Consistent marginals for the spin-(½, 1) XXZ chain with rhombic anisotropy and a field along z

Each cell n ∈ ℤ has spins aₙ and bₙ of lengths ½ and 1 (ħ = 1), and

H = Σₙ [aˣₙbˣₙ + aʸₙbʸₙ + bˣₙaˣₙ₊₁ + bʸₙaʸₙ₊₁ + 0.5 (aᶻₙbᶻₙ + bᶻₙaᶻₙ₊₁) − [(bˣₙ)² − (bʸₙ)²] − aᶻₙ − bᶻₙ].

Bound the ground-state energy per cell, e, by requiring a cluster's density matrix to look translation invariant.

Gaps and percentages come from the printed, rounded numbers, unless stated otherwise.

On the consecutive sites a₁, b₁, a₂, b₂, a₃ (written a₁…a₃), sharing each term equally among its copies gives

K = (1/2) (aˣ₁bˣ₁ + aʸ₁bʸ₁ + aˣ₂bˣ₂ + aʸ₂bʸ₂ + bˣ₁aˣ₂ + bʸ₁aʸ₂ + bˣ₂aˣ₃ + bʸ₂aʸ₃) + (1/4) (aᶻ₁bᶻ₁ + aᶻ₂bᶻ₂ + bᶻ₁aᶻ₂ + bᶻ₂aᶻ₃) − (1/2) [(bˣ₁)² − (bʸ₁)² + (bˣ₂)² − (bʸ₂)² + bᶻ₁ + bᶻ₂] − (1/3) (aᶻ₁ + aᶻ₂ + aᶻ₃),

whose translates add up to H. The sectors of K begin at −2.047001 for even parity of the number of steps down from all spins up and −2.045 for odd. So e ≥ −2.04701 (bounds are verified and rounded outwards). Averaged over translations, the true state has the same reduced density matrix (marginal) on a₁b₁a₂ and a₂b₂a₃, and minimizing ⟨K⟩ under that condition raises the bound to −2.0286. To see what matters, each row below requires one more operator to have the same mean on all its copies in the cluster. Each was picked for its gain and simplicity, from up to 13 tried at that step.

operator | copies' means in the previous optimal density matrix | e ≥ | part of the full gain so far | lost if only this row is dropped (from unrounded values)
aᶻₙ | 0.16, −0.01, 0.16 | −2.0375 | 52% | 25%
aᶻₙbᶻₙ | −0.110, −0.079 | −2.0359 | 60% | 13%
bᶻₙaᶻₙ₊₁ | −0.071, −0.108 | −2.0338 | 72% | 13%
aˣₙbˣₙ | −0.379, −0.365 | −2.0334 | 74% | 22%
bˣₙaˣₙ₊₁ | −0.359, −0.384 | −2.0295 | 95% | 22%
aᶻₙbˣₙaˣₙ₊₁ | −0.049, −0.052 | −2.0294 | 96% | 0.8%
aˣₙbˣₙaᶻₙ₊₁ | −0.052, −0.049 | −2.0293 | 96% | 0.8%

The multipliers of these conditions add terms that cancel between translates. Rounded, they give the certificate

K′ = 0.5 (aˣ₁bˣ₁ + aʸ₁bʸ₁) + 0.5 (aˣ₂bˣ₂ + aʸ₂bʸ₂) + 0.5 (bˣ₁aˣ₂ + bʸ₁aʸ₂) + 0.5 (bˣ₂aˣ₃ + bʸ₂aʸ₃) + 0.08 aᶻ₁bᶻ₁ + 0.42 aᶻ₂bᶻ₂ + 0.42 bᶻ₁aᶻ₂ + 0.08 bᶻ₂aᶻ₃ − 0.5 [(bˣ₁)² − (bʸ₁)²] − 0.5 [(bˣ₂)² − (bʸ₂)²] − 0.08 aᶻ₁ − 0.84 aᶻ₂ − 0.08 aᶻ₃ − 0.5 bᶻ₁ − 0.5 bᶻ₂ − 0.28 aˣ₁bˣ₁ + 0.28 aˣ₂bˣ₂ + 0.28 bˣ₁aˣ₂ − 0.28 bˣ₂aˣ₃ + 0.08 aᶻ₁bˣ₁aˣ₂ − 0.08 aᶻ₂bˣ₂aˣ₃ − 0.08 aˣ₁bˣ₁aᶻ₂ + 0.08 aˣ₂bˣ₂aᶻ₃.

The sectors of K′ begin at −2.0302 for even parity and −2.0292 for odd. So e ≥ −2.0302. The last row's −2.0293 uses the multipliers before rounding, and the full −2.0286 uses all the conditions, in separate certificates.

Matrix-product states of bond dimension χ give e ≤ −2.0158 (χ = 2) and −2.0179 (χ = 4 to 32). The best product state found has −1.9243, so the correlation energy is about 0.0936. The table's three lower bounds impose no condition, equal means for the terms of H, and equal marginals. The gap from the third to −2.0179 is given relative to the correlation energy.

best cluster tried of each length | states | no condition | terms of H | marginals | gap | time
a₁b₁a₂ | 12 | −2.076 | −2.076 | −2.076 | 62% | 0.3 s
a₁…b₂ | 36 | −2.203 | −2.045 | −2.043 | 27% | 0.02 s
a₁…a₃ | 72 | −2.04701 | −2.0302 | −2.0286 | 11% | 0.05 s
a₁…b₃ | 216 | −2.117 | −2.0251 | −2.0220 | 4.4% | 0.3 s
a₁…a₄ | 432 | −2.045 | −2.02251 | −2.0193 | 1.5% | 3 s

Hence −2.0193 ≤ e ≤ −2.0179. The lower bound comes from the marginals on a₁…a₄, by a separate certificate that is not printed. On a₁…a₄, operators outside H close 70% of the gap left at −2.02251.

uncertified mean (a selection) | optimum on 5 spins | on 7 | trial state
aˣₙbˣₙ + aʸₙbʸₙ | −0.453 | −0.443 | −0.438
bˣₙaˣₙ₊₁ + bʸₙaʸₙ₊₁ | −0.453 | −0.443 | −0.438
aᶻₙbᶻₙ | −0.074 | −0.061 | −0.051
bᶻₙaᶻₙ₊₁ | −0.074 | −0.061 | −0.051
(bˣₙ)² − (bʸₙ)² | 0.552 | 0.568 | 0.572
aᶻₙ | 0.060 | 0.073 | 0.083
bᶻₙ | 0.437 | 0.432 | 0.435
aˣₙbˣₙ | −0.367 | −0.366 | −0.364

The optimum has entropy 0.96 bits on a₁…a₃ but 1.22 on a₁b₁a₂, a drop that no translation-invariant state can have. On a₁…a₄ the drop is 0.48 bits.

With coefficient g on O = aᶻₙ + bᶻₙ, equal marginals within a₁…b₃ and freshly optimized trial states with χ ≤ 16 give:

g | e ≥ | e ≤ | product state | gap | ⟨O⟩ at the optimum | in the trial state
−0.25 | −1.7806 | −1.7713 | −1.6374 | 6.9% | 0.147 | 0.136
−0.5 | −1.834 | −1.821 | −1.695 | 10% | 0.272 | 0.267
−1 | −2.0220 | −2.0179 | −1.9243 | 4.4% | 0.490 | 0.518
−1.5 | −2.3461 | −2.3445 | −2.3014 | 3.7% | 0.817 | 0.797
−2 | −2.8444 | −2.8407 | −2.8248 | 23% | 1.227 | 1.240